A one-dimensional cluster ABCD with contact forces

The real line holds one particle A of mass 2, one particle B of mass 1, one particle C of mass 4 and one particle D of mass 1. H = Σpᵢ²/2mᵢ + Σgᵢⱼδ(xᵢ − xⱼ) over six pairs (ħ = 1), where g(AB) = −4, g(AC) = −3, g(AD) = −2, g(BC) = −1, g(BD) = 0 and g(CD) = 0. Is ABCD stable, and where is the bottom E of its spectrum?

Decimal bounds, including those on the margin of stability, are rounded outwards (lower ones down, upper ones up). Percentages come from the printed bounds.

A pair of reduced mass μ has the cusp exp(−κ|x|), with κ = −μg: κ(AB) = 4 × 2/3 = 8/3, κ(AC) = 3 × 4/3 = 4, κ(AD) = 2 × 2/3 = 4/3, κ(BC) = 1 × 4/5 = 4/5, κ(BD) = 0 × 1/2 = 0 and κ(CD) = 0 × 4/5 = 0. So AB is bound at −½ × 8/3 × 4 = −16/3, AC is bound at −½ × 4 × 3 = −6, AD is bound at −½ × 4/3 × 2 = −4/3 and BC is bound at −½ × 4/5 × 1 = −2/5.

Hall–Post: the internal kinetic energy is the sum of the pairs' relative ones with weights (mᵢ + mⱼ)/8, and each weight divides that pair's energy. That gives E ≥ −(16/3)/(3/8) − 6/(3/4) − (4/3)/(3/8) − (2/5)/(5/8) = −5944/225 ≥ −26.4178.

Barta: E is at least the least Hψ/ψ of any positive ψ. The product ψ of the six cusps cancels every δ, and decays in each gap at the rate a = Σκ of the pairs spanning it. With vᵢ = −∂ᵢ ln ψ/mᵢ, the twelve orderings up to reflection have
ordering | a | v | Hψ/ψ = −Σ½mv² | probability, rounded to sum to 1
ABCD | 8, 92/15, 4/3 | −4, 28/15, 6/5, 4/3 | −968/45 | 0.0757
ABDC | 8, 92/15, 24/5 | −4, 28/15, 4/3, 6/5 | −968/45 | 0.0210
ACBD | 8, 24/5, 4/3 | −4, 4/5, 52/15, 4/3 | −1088/45 | 0.0967
ACDB | 8, 24/5, 52/15 | −4, 4/5, 4/3, 52/15 | −1088/45 | 0.0372
ADBC | 8, 20/3, 24/5 | −4, 4/3, 28/15, 6/5 | −968/45 | 0.0194
ADCB | 8, 20/3, 52/15 | −4, 4/3, 4/5, 52/15 | −1088/45 | 0.0268
BACD | 52/15, 92/15, 4/3 | −52/15, −4/3, 6/5, 4/3 | −104/9 | 0.1747
BADC | 52/15, 92/15, 24/5 | −52/15, −4/3, 4/3, 6/5 | −104/9 | 0.0485
BCAD | 52/15, 20/3, 4/3 | −52/15, −4/5, 8/3, 4/3 | −688/45 | 0.1607
BDAC | 52/15, 24/5, 24/5 | −52/15, −4/3, 0, 6/5 | −88/9 | 0.0620
CABD | 24/5, 24/5, 4/3 | −6/5, 0, 52/15, 4/3 | −88/9 | 0.1612
CBAD | 24/5, 20/3, 4/3 | −6/5, −28/15, 8/3, 4/3 | −568/45 | 0.1161
The least value, in ACBD, ACDB and ADCB, proves E ≥ −1088/45 ≥ −24.1778. The probabilities go as 1/Πa, and averaging with their unrounded values gives E ≤ −226/15 ≤ −15.0666.

The v need not be a gradient. Squaring ∂ᵢ + mᵢvᵢ proves E ≥ −max Σ½mv² whenever the separation speeds of two neighbours, before and after their exchange, add up to at least −2g: 8 for AB, 6 for AC, 4 for AD, 2 for BC, 0 for BD and 0 for CD. The optimum rounds to this, with v reversed and negated in mirror images.
ordering | v | Σ½mv²
ABCD | −3.43, 1.43, 1.04, 1.24 | 15.71935
ABDC | −3.43, 1.36, 1.26, 1.06 | 15.7307
ACBD | −3.17, 0.53, 2.92, 1.3 | 15.7189
ACDB | −3.18, 0.56, 1.27, 2.89 | 15.7221
ADBC | −3.43, 1.13, 1.23, 1.12 | 15.6686
ADCB | −3.23, 1.32, 0.61, 2.72 | 15.7475
BACD | −4.37, −1.23, 1.32, 1.53 | 15.7166
BADC | −4.4, −1.19, 1.53, 1.32 | 15.75135
BCAD | −3.37, −0.92, 2.53, 1.98 | 15.73235
BDAC | −3.97, −1.82, −0.54, 1.72 | 15.74505
CABD | −1.73, 0.57, 3.95, 1.8 | 15.73195
CBAD | −1.44, −1.89, 2.73, 2.17 | 15.7406
In BACD, for instance, BA has 3.14 + 4.86 = 8 with ABCD, AC has 2.55 + 3.45 = 6 with BCAD and CD has 0.21 − 0.21 = 0 with BADC. Hence E ≥ −15.75135.

For an upper bound, let the rate in a gap depend freely on the two groups that it separates: a = 7.2 for A–BCD, 3.7 for B–ACD, 5.6 for C–ABD, 1.6 for D–ABC, 6.3 for AB–CD, 5 for AC–BD and 6.9 for AD–BC.
ordering | probability, rounded to sum to 1 | v | Σ½mv² | contacts Σga
ABCD | 0.0868 | −3.6, 0.9, 1.175, 1.6 | 17.41 | −28.8 − 6.3 = −35.1
ABDC | 0.0248 | −3.6, 0.9, 0.7, 1.4 | 17.53 | −28.8
ACBD | 0.1094 | −3.6, 0.55, 3.4, 1.6 | 20.63 | −21.6 − 5 = −26.6
ACDB | 0.0473 | −3.6, 0.55, 1.3, 3.7 | 21.26 | −21.6
ADBC | 0.0227 | −3.6, 0.3, 1.3, 1.4 | 17.77 | −14.4 − 5.6 = −20
ADCB | 0.0343 | −3.6, 0.3, 0.8, 3.7 | 21.13 | −14.4 − 3.7 = −18.1
BACD | 0.1689 | −3.7, −1.3, 1.175, 1.6 | 12.58 | −14.8 − 18.9 = −33.7
BADC | 0.0483 | −3.7, −1.3, 0.7, 1.4 | 12.70 | −14.8 − 12.6 = −27.4
BCAD | 0.1542 | −3.7, −0.8, 2.65, 1.6 | 16.43 | −3.7 − 20.7 − 3.2 = −27.6
BDAC | 0.0608 | −3.7, −1.3, −0.3, 1.4 | 11.70 | −10 − 16.8 = −26.8
CABD | 0.1406 | −1.4, 0.3, 3.4, 1.6 | 11.07 | −16.8 − 20 = −36.8
CBAD | 0.1019 | −1.4, −1.3, 2.65, 1.6 | 13.07 | −5.6 − 27.6 − 3.2 = −36.4
The unrounded entries give E ≤ −15.3476, and sums of 3, 8 and 24 such functions give −15.3745, −15.4440 and −15.4902 (1.0 s).

Against E ≤ −15.4902, relative gaps are 71% for Hall–Post, 56% for Barta and 1.5% for the unrounded v, whose bound is −15.7274 (30 ms). Uncertified, the optimum's multipliers (and the trial state) give probability 0.156 (0.166) to BACD, 0.151 (0.155) to BCAD and 0.117 (0.132) to CABD, the trial state's three likeliest orderings, while ⟨δ⟩ is 3.11 (3.07) for AB, 4.48 (4.42) for AC, 1.60 (1.48) for AD, 2.35 (2.45) for BC, 1.08 (1.10) for BD and 1.20 (1.26) for CD.

The same bound on the fragments gives thresholds of at least −14.0648 for D + ABC, at least −7.6201 for B + ACD, at least −6.7949 for C + ABD, −6 for AC + BD, −16/3 for AB + CD, −26/15 for AD + BC and at least −0.4001 for A + BCD. So ABCD is stable, by at least 1.4254, or about 9.2% of |E|.